Weighted cluster bounds for the attractive Hubbard model on a chain with four-rings, 7-rings and five sites per cell at n = 1

Spin-½ electrons move on an infinite one-dimensional lattice with sites A, B, C, D and E in each cell. Each cell's bonds, with the far end's cell offset in brackets, are of four types:
  α: A–B, A–E
  β: A–D, D–A(1)
  γ: B–C, C–E
  δ: C–C(1)
Coordination numbers are 4 for A and C, and 2 for B, D and E.

  H = −Σ_bonds t T_ij + Σ_sites U d_i,

with T_ij = Σ_σ (c†_iσ c_jσ + h.c.), n_i = n_i↑ + n_i↓ and d_i = n_i↑ n_i↓. Here t = 1 and U = −4. There is n = 1 electron per site, and e is the ground-state energy per site. How well do clusters of 2 to 8 sites, and stars, bound e from below?

Bounds are rounded outwards (lower ones down, upper ones up), and levels are rounded down unless marked “about”. Unless stated otherwise, gaps and percentages come from the printed numbers.

Single bonds. Sharing each site's terms equally among its bonds writes H − μ Σ n_i, with μ = −2, as a sum of two-site operators h.
  α, 2 per cell (1 = A, 2 = B): h = −T_12 − d_1 − 2 d_2 + 0.5 n_1 + n_2. With N = 0 to 4 electrons the lowest levels are 0, 0.75 − 0.25√17 ≥ −0.2808, 0.75 − 0.25√73 ≥ −1.3861, 0.75 − 0.25√17 ≥ −0.2808 and 0.
  β, 2 per cell (1 = A, 2 = D): the same h as α.
  γ, 2 per cell (1 = B, 2 = C): h = −T_12 − 2 d_1 − d_2 + n_1 + 0.5 n_2. The levels are 0, 0.75 − 0.25√17 ≥ −0.2808, 0.75 − 0.25√73 ≥ −1.3861, 0.75 − 0.25√17 ≥ −0.2808 and 0.
  δ, 1 per cell (1 = C, 2 = C): h = −T_12 − (d_1 + d_2) + 0.5(n_1 + n_2). The levels are 0, −0.5, 0.5 − 0.5√17 ≥ −1.5616, −0.5 and 0.
A cell has ⟨Σ n_i⟩ = 5, so e ≥ [2 × (−1.3861) + 2 × (−1.3861) + 2 × (−1.3861) − 1.5616 − 2 × 5]/5 ≥ −3.9757.

Stars. Give each site its own terms, with μ = −2, and half of each of its bonds. Its neighbours then enter through a single orbital 2, with hopping ½√(Σt²).
  A: Σt² = 4 × 1², so h = −T_12 − 4 d_1 + 2 n_1, with lowest level 1 − √5 ≥ −1.2361 at N = 2.
  B and E: Σt² = 2 × 1², so h = −√0.5 T_12 − 4 d_1 + 2 n_1, with lowest level 1 − √3 ≥ −0.7321 at N = 2.
  C: Σt² = 4 × 1², so h = −T_12 − 4 d_1 + 2 n_1, with lowest level 1 − √5 ≥ −1.2361 at N = 2.
  D: Σt² = 2 × 1², so h = −√0.5 T_12 − 4 d_1 + 2 n_1, with lowest level 1 − √3 ≥ −0.7321 at N = 2.
So e ≥ [−1.2361 + 2 × (−0.7321) − 1.2361 − 0.7321 − 2 × 5]/5 = −2.9337.

Upper bounds come from trial states. Uncorrelated sites, filled at random so as to minimize just the on-site terms, have energy −2. A BCS state (on-site pair amplitudes up to 0.41) gives e ≤ −2.6004. Matrix-product states of bond dimension 16, 40 and 100 give e ≤ −2.6219, −2.6501 and −2.6604. A gap is the distance from a lower bound to −2.6604, relative to the energy −2 + 2.6604 = 0.6604 gained over the uncorrelated sites.

Anderson's clusters. Averaging a ground state over the lattice's symmetries keeps its energy and gives equivalent terms equal means. The equivalent sites are B ~ E. So if a cluster operator h has the same total coefficient, for each type of term, as one cell of H − μ Σ n_i, then 5e − 5μ = ⟨h⟩, which is at least the lowest level λ of h over all sectors of particle number and Sᶻ. Each bound has its own best μ, and a cluster's means refer to a mixture of the lowest states of h with the right density. Several clusters (I, II, …) may share h, and then their λ add. In equal sharing, each of them counts once for every symmetric copy that it has per cell. The table gives the lower bound on e when each total is shared equally, and when the shares are optimized. Sites are named by position, so B1 is site B of cell 1.
row | sites | shape | bonds | largest sector | equal weights | optimized | gap | seconds
(a) | A0 B0 C0; A0 B0 D0; B0 C0 C1 | path; path; path | 1α 1γ; 1α 1β; 1γ 1δ | 9 | −3.3366 | −3.2563 | 90% | 0.1
(b) | A0 B0 C0; A0 D0 A1; B0 C0 C1 | path; path; path | 1α 1γ; 2β; 1γ 1δ | 9 | −3.3851 | −3.2348 | 87% | 0.1
(c) | A0 B0 C0 D0; B0 C0 E0 C1 | path; star | 1α 1β 1γ; 2γ 1δ | 36 | −3.2591 | −3.1190 | 69% | 0.1
(d) | A0 B0 C0 D0; A0 B0 C0 C1 | path; path | 1α 1β 1γ; 1α 1γ 1δ | 36 | −3.3815 | −3.2047 | 82% | 0.1
(e) | A0 B0 C0 D0 C1 | path | 1α 1β 1γ 1δ | 100 | −3.1687 | −3.1378 | 72% | <0.1
(f) | A0 B0 C0 D0 E0 C1 | 4-ring, two dangling sites | 2α 1β 2γ 1δ | 400 | −2.9978 | −2.9791 | 48% | 0.2
(g) | A0 B0 C0 D0 E0 A1 C1 | 4-ring, three dangling sites | 2α 2β 2γ 1δ | 1225 | −2.9343 | −2.8806 | 33% | 0.6
(h) | C0 D0 A1 B1 C1 D1 E1 | 4-ring, three dangling sites | 2α 2β 2γ 1δ | 1225 | −2.8393 | −2.8256 | 25% | 0.5
(i) | A0 B0 C0 D0 E0 A1 B1 C1 | 4-ring, two 7-rings | 3α 2β 3γ 1δ | 4900 | −2.8930 | −2.8642 | 31% | 6
(j) | C0 D0 A1 B1 C1 D1 E1 C2 | 4-ring, four dangling sites | 2α 2β 2γ 2δ | 4900 | −2.7979 | −2.7449 | 13% | 2
With equal weights (d) and (i) each lose to some smaller cluster. At equal size, optimized (j) beats (i) despite having fewer bonds.

Number the sites as listed, from 1. Row (a) has bonds α 12, γ 23 in I, α 12, β 13 in II and γ 12, δ 23 in III. Its optimized weights, at μ = −2, round to
  h on I = −0.78 T_12 − 0.83 T_23 + 0.14 d_1 − 6.03 d_2 − 0.23 d_3 − 0.07 n_1 + 3.02 n_2 + 0.12 n_3.
  h on II = −1.22 T_12 − 2 T_13 − 4.14 d_1 + 0.33 d_2 − 4 d_3 + 2.07 n_1 − 0.17 n_2 + 2 n_3.
  h on III = −1.17 T_12 − T_23 − 2.3 d_1 − 4.37 d_2 + 0.6 d_3 + 1.15 n_1 + 2.18 n_2 − 0.3 n_3.
With 0, 1, 2, … electrons the lowest levels are about 0.00, −0.37, −1.202, −1.201, −1.198, −0.36, 0.02 on I; 0.00, −1.02, −3.135, −3.123, −3.142, −1.02, −0.01 on II; 0.00, −0.75, −1.943, −1.941, −1.942, −0.76, −0.01 on III. The proved minima give e ≥ [−1.2024 − 3.1421 − 1.9434 − 2 × 5]/5 ≥ −3.2576. A separate certificate, not shown, has less rounded coefficients, and its own minima over all particle numbers give −3.2563.

Row (c) has bonds α 12, β 14, γ 23 in I and γ 12 23, δ 24 in II. Its optimized weights, at μ = −2, round to
  h on I = −2 T_12 − 2 T_14 − 0.51 T_23 − 4 d_1 − 7.36 d_2 + 0.46 d_3 − 4 d_4 + 2 n_1 + 3.68 n_2 − 0.23 n_3 + 2 n_4.
  h on II = −1.49(T_12 + T_23)/2 − T_24 − 0.64(d_1 + d_3)/2 − 4.49 d_2 + 0.03 d_4 + 0.32(n_1 + n_3)/2 + 2.24 n_2 − 0.01 n_4.
The levels are about 0.00, −0.62, −3.37, −3.662, −3.663, −3.662, −3.37, −0.62, 0.00 on I; 0.00, −0.66, −1.935, −1.88, −1.932, −1.88, −1.929, −0.66, 0.00 on II. The proved minima give e ≥ [−3.6629 − 1.9349 − 2 × 5]/5 ≥ −3.1196. A separate certificate with less rounded coefficients gives −3.1190.

Row (f) has bonds α 12 15, β 14, γ 23 35, δ 36. Its optimized weights, at μ = −2, round to
  h = −2(T_12 + T_15)/2 − 2 T_14 − 2(T_23 + T_35)/2 − T_36 − 4 d_1 − 8(d_2 + d_5)/2 − 4.92 d_3 + 0.92 d_6 − 4 d_4 + 2 n_1 + 4(n_2 + n_5)/2 + 2.46 n_3 − 0.46 n_6 + 2 n_4.
The levels are about 0.00, −0.92, −3.06, −3.90, −4.895, −4.880, −4.895, −4.880, −4.895, −3.90, −3.06, −0.92, 0.00. The proved minimum gives e ≥ [−4.8955 − 2 × 5]/5 = −2.9791.

Row (j) has bonds α 34 37, β 23 36, γ 45 57, δ 15 58. In its certificate, at μ = −2, h is the sum over rows of the coefficient times the average of the operators.
operators | equal share | mean at equal shares (uncertified) | optimized coefficient, rounded
d_i on C, total −4:
  d_1, d_8 | 2/3 | 0.45 | 0
  d_5 | 1/3 | 0.32 | −4
n_i on C, total 2:
  n_1, n_8 | 2/3 | 1.00 | 0
  n_5 | 1/3 | 1.00 | 2
The terms that leave no choice add −2(T_34 + T_37)/2 − 2(T_23 + T_36)/2 − 2(T_45 + T_57)/2 − (T_15 + T_58)/2 − 4 d_3 − 8(d_4 + d_7)/2 − 4(d_2 + d_6)/2 + 2 n_3 + 4(n_4 + n_7)/2 + 2(n_2 + n_6)/2.
The levels are about 0.00, −0.60, −2.44, −2.77, −3.724, −3.724, −3.724, −3.724, −3.724, −3.724, −3.724, −3.724, −3.724, −2.77, −2.44, −0.60, 0.00. The proved minimum gives e ≥ [−3.7244 − 2 × 5]/5 ≥ −2.7449. Equal weights let ⟨d_1⟩ exceed ⟨d_5⟩ by 0.13, and the optimum brings both to about 0.36.

Reweighting (j) gains 0.0530, or 39% of its gap at equal weights. By the unrounded bounds of separate runs, reweighting only d_i gives 1% of that gain and only n_i gives under 1%.

The gap 0.0845 of (j) splits among the terms of H by the difference of their uncertified means:
term | coefficient per site | mean in the bound | in the best trial state | part of the gap
T_ij on α bonds | −0.4 | 0.63283 | 0.68641 | −0.0214
T_ij on β bonds | −0.4 | 1.05767 | 0.85659 | 0.0804
T_ij on γ bonds | −0.4 | 0.80392 | 0.80339 | 0.0002
T_ij on δ bonds | −0.2 | 0.86678 | 0.67344 | 0.0387
d_i on A | −0.8 | 0.34302 | 0.31512 | 0.0223
d_i on B and E | −1.6 | 0.42351 | 0.43407 | −0.0169
d_i on C | −0.8 | 0.35943 | 0.33904 | 0.0163
d_i on D | −0.8 | 0.41772 | 0.46173 | −0.0352
These approximate parts add up to 0.0844.

Result: −2.7449 ≤ e ≤ −2.6604, a gap of 13%. The lower bound comes from row (j), as worked above. The best mean-field energy found, −2.6004, is too high by 0.0600 to 0.1445.